Confining the equilibrium size of ¹Ag in two electrons on charges 1/2, 1/2, 1/3, 1/2 and 1/3 (centred square)

Two electrons move in the continuum around fixed point charges: X(2), X(3), X(4) and X(5) go round a square, at a distance R from X(1) at its centre. In atomic units Ĥ = h₁ + h₂ + 1/r₁₂ + C/R, with h = −∇²/2 − (1/2)/r_X(1) − (1/2)/r_X(2) − (1/3)/r_X(3) − (1/2)/r_X(4) − (1/3)/r_X(5). Here C/R is the centres' exact repulsion, so C is 2·(1/6)/1 + 2·(1/4)/1 + 4·(1/6)/1.414 + (1/9)/2 + (1/4)/2 ≈ 1.485. The point group is D2h, with X(1) at (0, 0, 0)R, X(2) at (1.00, 0, 0)R and X(3) at (0, 1.00, 0)R and the others placed by symmetry. E(R) is the lowest level in ¹Ag (totally symmetric). Where is its minimum, with the shape held fixed?

Bounds are rounded outwards (lower ones down, upper ones up), C is rounded down in the bound for small R, and each chord's constant term comes from its rounded slope. Gaps and percentages come from the printed numbers, and the gaps are rounded up.

At each size, h is replaced by certified lower bounds on its levels, and 1/r₁₂ by the smaller (Q r₁₂ Q)⁻¹ on a set Q of orbital pairs. That is Bazley's lower bound on E, and it also gives a ρ below the next level. A normalized ψ of K correlated Gaussians gives the upper bound λ, with residual r = (Ĥ − λ)ψ. For a shift c that makes Ĥ + c positive, (Ĥ − E)(Ĥ − ρ)/(Ĥ + c) ≥ 0. This weighted form of Temple's inequality puts E within the gap μ(ρ + c)/(ρ − λ) of λ, for a certified μ ≥ ⟨r|(Ĥ + c)⁻¹|r⟩, rounded up far enough to cover the rounding of λ. An uncertified scan with a small basis locates the well and guides the choice of sizes. At R = 1.75, where ρ = −0.263 and c = 1.802:

K | λ | weighted gap
8 | −0.5481 | 0.00623·1.539/0.2851 ≤ 0.0337
16 | −0.55010 | 0.00130·1.539/0.28710 ≤ 0.00697
32 | −0.55053 | 0.000260·1.539/0.28753 ≤ 0.00140
64 | −0.550615 | 3.23×10⁻⁵·1.539/0.287615 ≤ 0.000173
128 | −0.5506254 | 3.23×10⁻⁶·1.539/0.2876254 ≤ 0.0000173
256 | −0.55062645 | 3.52×10⁻⁷·1.539/0.28762645 ≤ 0.00000189

The well's lowest upper bound is U = −0.55062645, at R = 1.75. Other sizes, each with its own c, can do with fewer Gaussians where they lie well above that:

R | Bazley | ρ | K | λ | weighted gap | best lower bound L | seconds
0.5 | 0.3888 | 1.062 | 8 | 0.4204 | 0.00750·3.792/0.6416 ≤ 0.0444 | 0.3888 | 6.3
1.25 | −0.5288 | −0.130 | 32 | −0.510925 | 0.000197·1.932/0.380925 ≤ 0.001000 | −0.511925 | 9.9
1.63 | −0.5613 | −0.242 | 64 | −0.549157 | 2.94×10⁻⁵·1.617/0.307157 ≤ 0.000155 | −0.549312 | 15
1.723 | −0.5615 | −0.258 | 256 | −0.55056482 | 3.65×10⁻⁷·1.55/0.29256482 ≤ 0.00000194 | −0.55056676 | 140
1.742 | −0.5613 | −0.262 | 256 | −0.55062266 | 3.62×10⁻⁷·1.536/0.28862266 ≤ 0.00000193 | −0.55062459 | 140
1.75 | −0.5599 | −0.263 | 256 | −0.55062645 | 3.52×10⁻⁷·1.539/0.28762645 ≤ 0.00000189 | −0.55062834 | 140
1.755 | −0.5599 | −0.264 | 256 | −0.55062281 | 3.69×10⁻⁷·1.54/0.28662281 ≤ 0.00000199 | −0.55062480 | 130
1.775 | −0.5598 | −0.267 | 256 | −0.55056351 | 3.42×10⁻⁷·1.527/0.28356351 ≤ 0.00000185 | −0.55056536 | 140
1.87 | −0.5581 | −0.279 | 128 | −0.5494056 | 3.13×10⁻⁶·1.477/0.2704056 ≤ 0.0000171 | −0.5494227 | 38
2.4 | −0.5336 | −0.318 | 32 | −0.52753 | 0.000271·1.234/0.20953 ≤ 0.00160 | −0.52913 | 9.3
5 | −0.3999 | −0.318 | 8 | −0.3947 | 0.00664·0.745/0.0767 ≤ 0.0645 | −0.3999 | 6.6
11 | −0.2991 | −0.287 | 8 | −0.2956 | 0.00307·0.778/0.0086 ≤ 0.2778 | −0.2991 | 14
23 | −0.2930 | −0.294 | 8 | −0.269 | no bound | −0.2930 | 15

Scaling lengths by R turns R²Ĥ into a kinetic energy plus R times a fixed potential, so R²E is concave and lies above its chords. Between sizes a and b, R²(E − U) is therefore at least its own chord less |U|(R − a)(b − R). Give each size with L > U the reach w = R√((L − U)/|U|), rounded down. By Cauchy–Schwarz, E stays above U between two sizes whose reaches add up to more than the step between them:

R | L − U | w | w + next w, against the step
0.5 | 0.93942645 | 0.653 | 0.984 > 0.75
1.25 | 0.03870145 | 0.331 | 0.4106 > 0.38
1.63 | 0.00131445 | 0.0796 | 0.0975 > 0.093
1.723 | 0.00005969 | 0.0179 | 0.0211 > 0.019
1.742 | 0.00000186 | 0.0032 | —
1.75 | −0.00000189 | no reach | —
1.755 | 0.00000165 | 0.00303 | 0.02163 > 0.02
1.775 | 0.00006109 | 0.0186 | 0.106 > 0.095
1.87 | 0.00120375 | 0.0874 | 0.5614 > 0.53
2.4 | 0.02149645 | 0.474 | 3.084 > 2.6
5 | 0.15072645 | 2.61 | 10.04 > 6
11 | 0.25152645 | 7.43 | 23.13 > 12
23 | 0.25762645 | 15.7 | —

For small R, uniting the centres and dropping the electrons' repulsion (1s², charge 13/6) gives E ≥ −169/36 + 1.4852/R, which is at least 0.25 up to R = 0.3. Its reach there is 0.361, and 1.014 > 0.2 joins it to R = 0.5. For large R, the lowest level of h is above −0.1975 at R = 23 and never falls on stretching (Lieb and Simon), so from there on E ≥ −0.3950 > U. Over all R, then, E is lowest between R = 1.742 and 1.755 (±0.37%). The chords there, rounded down to R²E ≥ 1.68107979 − 1.92421662R and 1.68730114 − 1.92777168R, keep E above −0.5506297 and −0.5506284, so that minimum is in [−0.5506297, −0.55062645]. The minimum is between 0.30062645 and 0.3006297 below separated centres with one 1s electron on a charge 1/2 and one 1s electron on another charge 1/2 (−1/8 − 1/8 = −0.25), a depth known to ±0.00054%. Other ways of breaking up, or of changing shape, may lie lower. Bazley's bounds alone first exceed U at R = 1.25 and 2.4, going outwards.